Partition function of an Ising antiferromagnet on a small-world ring

Spins σ = ±1 on sites a to h have H = −ΣJσσ′ over 14 bonds.
J = −1: ab, ad, ag, ah, bc, bg, cd, cg, de, df, dg, ef, fg, gh
Bound ln Z at kT = 1.

Bounds are rounded outwards (lower ones down, upper ones up), and the gaps between them come from the printed numbers.

As a trial state, keep only the tree ab, ad, bg, cd, de, fg, gh. Correlations multiply along it, with t = tanh(1) = 0.7616, so the other bonds' J⟨σσ⟩ are: ag via b, −t²; ah via bg, t³; bc via ad, t³; cg via dab, −t⁴; df via abg, −t⁴; dg via ab, t³; ef via dabg, t⁵. Gibbs–Bogoliubov adds (−t² + 3t³ − 2t⁴ + t⁵)/T to 8 ln 2 + 7 ln cosh(1), so ln Z ≥ 8.910. Retuning the tree's correlations gives 9.146, with ad moving most, to −0.95.

If a random tree contains each bond with probability ρ, then H is the mean of tree models with couplings J/ρ, and convexity bounds ln Z from above. With the two trees
ab, ad, ah, cd, cg, df, ef
ag, bc, bg, de, dg, fg, gh
equally likely, ln Z ≤ 8 ln 2 + 7 ln cosh(2) ≤ 14.821. Over all 705 spanning trees, ρ is the effective resistance: it runs from 50/141 on dg to 433/705 on de. That gives 14.846.

Any n sites can hold Σρ ≤ n − 1, and within that limit the best ρ evens out |J|/ρ. The densest part is the whole graph, with Σ|J| = 14 for seven tree bonds. So ln Z ≤ 8 ln 2 + 7 ln cosh(2) ≤ 14.821, whatever the signs.

Splitting Z by the relative signs of some spins merges them into one, which feels the sum of their fields. Each line bounds one branch's ln Z with its own best ρ, after any constant ΣJσσ′/T among the merged spins.
d = g: field −2a − b − 2c − e − 2f − h; −1 + 7 ln 2 + 3 ln cosh(7/3) + 3 ln cosh(2) ≤ 12.776
d = −g: field b − e + h; 1 + 7 ln 2 + 3 ln cosh(4/3) + 3 ln cosh(1) ≤ 9.276
d = g = a: field −2b − 2c − e − 2f − 2h; −3 + 6 ln 2 + 2 ln cosh(5/2) + 3 ln cosh(2) ≤ 8.76103
d = g = −a: field −2c − e − 2f; 1 + 6 ln 2 + 3 ln cosh(2) + ln cosh(1) ≤ 9.56768
d = −g = a: field −e; 1 + 6 ln 2 + 3 ln cosh(1) ≤ 6.46023
d = −g = −a: field 2b − e + 2h; 1 + 6 ln 2 + 2 ln cosh(2) + 3 ln cosh(1) ≤ 9.11024
d = g = a = e: field −2b − 2c − 3f − 2h; −4 + 5 ln 2 + ln cosh(3) + 2 ln cosh(5/2) + ln cosh(2) ≤ 6.7273
d = g = a = −e: field −2b − 2c − f − 2h; −2 + 5 ln 2 + 2 ln cosh(5/2) + ln cosh(2) + ln cosh(1) ≤ 6.8517
d = g = −a = e: field −2c − 3f; 5 ln 2 + ln cosh(3) + ln cosh(2) + ln cosh(1) ≤ 7.5339
d = g = −a = −e: field −2c − f; 2 + 5 ln 2 + ln cosh(2) + 2 ln cosh(1) ≤ 7.6584
d = −g = a = e: field −f; 5 ln 2 + 2 ln cosh(1) ≤ 4.3333
d = −g = a = −e: field f; 2 + 5 ln 2 + 2 ln cosh(1) ≤ 6.3333
d = −g = −a = e: field 2b − f + 2h; 5 ln 2 + 2 ln cosh(2) + 2 ln cosh(1) ≤ 6.9834
d = −g = −a = −e: field 2b + f + 2h; 2 + 5 ln 2 + 2 ln cosh(2) + 2 ln cosh(1) ≤ 8.9834
The table sums Z over these branches and those of further splits, giving each its own retuned tree for the lower bound. The spins are picked greedily for the upper bound, in an untimed search. Gaps are relative to ln Z − 8 ln 2, which by enumeration is 4.000.
spins merged | ln Z ≥ | ln Z ≤ | gap | time
dg | 9.478 | 12.806 | 83% | 0.05 s
dga | 9.530 | 10.321 | 20% | 0.05 s
dgae | 9.544 | 9.646 | 2.6% | 0.05 s
dgaeb | 9.545 | 9.546 | 0.025% | 0.02 s

Of seven rings of 3 bonds, all are frustrated; of ten rings of 4 bonds, none is frustrated. Enumeration gives the levels −8 (×2), −6 (×14), −4 (×34), −2 (×60), … and ln Z = 9.545. Bethe's choice ρ = 1 gives 11.618, which the bounds already show to be too high. At other temperatures, without branching, ln Z is bounded as follows.
T | tree ≥ | exact | reweighted ≤
4 | 5.75 | 5.90 | 6.39
2 | 6.42 | 6.78 | 8.59
1/2 | 16.76 | 16.82 | 28.70
1/4 | 32.69 | 32.70 | 56.70